A moment hierarchy for spins 1/2 on a cage of 24 corner-sharing triangles

All 36 sites have spin s = 1/2. H = Σ J Sᵢ·Sⱼ over 72 bonds:
J = 1 on the path 1–2–…–36, 1–3, 1–22, 1–23, 2–13, 2–19, 3–5, 4–10, 4–11, 5–7, 6–24, 6–36, 7–9, 8–33, 8–34, 9–32, 10–32, 11–30, 12–14, 12–30, 13–19, 14–16, 15–27, 15–28, 16–18, 17–21, 17–26, 18–20, 20–22, 21–26, 23–25, 24–36, 25–27, 28–35, 29–31, 29–35, 31–33, 34–36
It has 6.9×10¹⁰ states and 16 site symmetries. Enclose its ground-state energy E₀.

Bounds are rounded outwards (lower ones down, upper ones up). Gaps and percentages come from the printed bounds.

Luttinger–Tisza. The matrix J has det(x − J) = x(x + 2)¹²(x − 2)²(x − 4)(x² − 2x − 6)(x² − 2x − 2)(x² − 2)²(x³ − 2x² − 2x + 2)²(x³ − 4x² + 2x + 2)². Its lowest eigenvalue is −2 (12-fold), so J + μ ⪰ 0 for μ = 2. Then H + ½Σ μSᵢ² is a sum of squares, and E₀ ≥ −½Σ μ s(s+1) = −½(36×2×0.75) ≥ −27.000. With s² instead, unentangled states have ⟨H⟩ ≥ −9.000.

Or split H into solvable pieces and their symmetry images, and add up the minima. S(A) sums the spins on the sites A:
  0.5 S(1,2,3)² ≥ 0.5×(1/2)×(3/2) = 0.375 [8 images]
  0.5 S(1,22,23)² ≥ 0.5×(1/2)×(3/2) = 0.375 [8 images]
  0.5 S(7,8,9)² ≥ 0.5×(1/2)×(3/2) = 0.375 [8 images]
Subtract the squares' s(s+1) terms, 36×0.75 = 27. So E₀ ≥ 8×0.375 + 8×0.375 + 8×0.375 − 27 = −18. Luttinger–Tisza's optimum would make 0.5 S(1,2,3)² ≈ 0.00, below its minimum.

Singlets on 1–3, 2–19, 4–10, 5–6, 7–8, 9–32, 11–30, 12–13, 14–16, 15–27, 17–26, 18–20, 21–22, 23–25, 24–36, 28–35, 29–31, 33–34 give E₀ ≤ −18×0.75 = −13.5.

Matrix-product states of spin 0 keeping 10, 30, 100 and 300 multiplets (31 s) certify E₀ ≤ −15.510, −15.748, −15.856 and −15.887. From below, minimize ⟨H⟩ over moments that obey ⟨O†O⟩ ≥ 0 for O in a growing span of operators, and two commutator conditions that any ground state meets. Quadratics are Sᵢ·Sⱼ, Sᵢ×Sⱼ and the symmetric traceless tensors SᵢᵃSⱼᵇ. Gaps are relative to the best trial energy, −15.887:
  the identity and the 36 spins, which is Luttinger–Tisza with the best μ (54 moments, <0.1 s): E₀ ≥ −27.000, gap 70%
  + quadratics on the 72 bonds (566 moments, 0.6 s): E₀ ≥ −18.001, gap 13%
  + ⟨[H, Sᵢ·Sⱼ×Sₖ]⟩ = 0 on connected sites, where it needs no new moments (566 moments, 0.5 s): no gain at this precision
  + ⟨[O†, [H, O]]⟩ ≥ 0 on bonds (566 moments, 1 s): E₀ ≥ −17.511, gap 10%
So −0.4865 ≤ E₀/36 ≤ −0.4413. Entanglement gains at least −9 + 15.887 = 6.887, and the enclosure's width, 1.624, is 24% of that.

The quadratics gain 8.999 in reaching −18.001. That bound barely changes without Sᵢ·Sⱼ, barely changes without Sᵢ×Sⱼ and barely changes without the tensors.

Uncertified mean ⟨Sᵢ·Sⱼ⟩ in the last relaxation (trial state in brackets), for 112 of the 630 pairs:
  distance 1: −0.257 (−0.217) on 8 pairs like 1–2, −0.237 (−0.218) on 16 pairs like 1–3, −0.252 (−0.192) on 16 pairs like 1–22, −0.225 (−0.267) on 8 pairs like 1–23, −0.233 (−0.242) on 16 pairs like 7–8, −0.263 (−0.197) on 8 pairs like 8–9
  distance 2: −0.023 (0.041) on 8 pairs like 1–4
  distance 3: −0.013 (−0.010) on 8 pairs like 1–6
  distance 4: 0.080 (0.002) on 16 pairs like 1–8
  distance 5: −0.048 (0.005) on 8 pairs like 1–29
The pieces' gap of 13% arises as the trial state's unrounded correlations give 0.5 S(1,2,3)² ≈ 0.47 against 0.375, 0.5 S(1,22,23)² ≈ 0.47 against 0.375 and 0.5 S(7,8,9)² ≈ 0.44 against 0.375.

With ⟨H⟩ at most the trial energy, quadratics and commutators certify that in any ground state ⟨Sᵢ·Sⱼ⟩, averaged over the 16 pairs like 1–22, is in [−0.491, −0.001], out of [−0.75, 0.25]. Likewise S(S+1) ≤ 54.8, so the total spin is at most 6.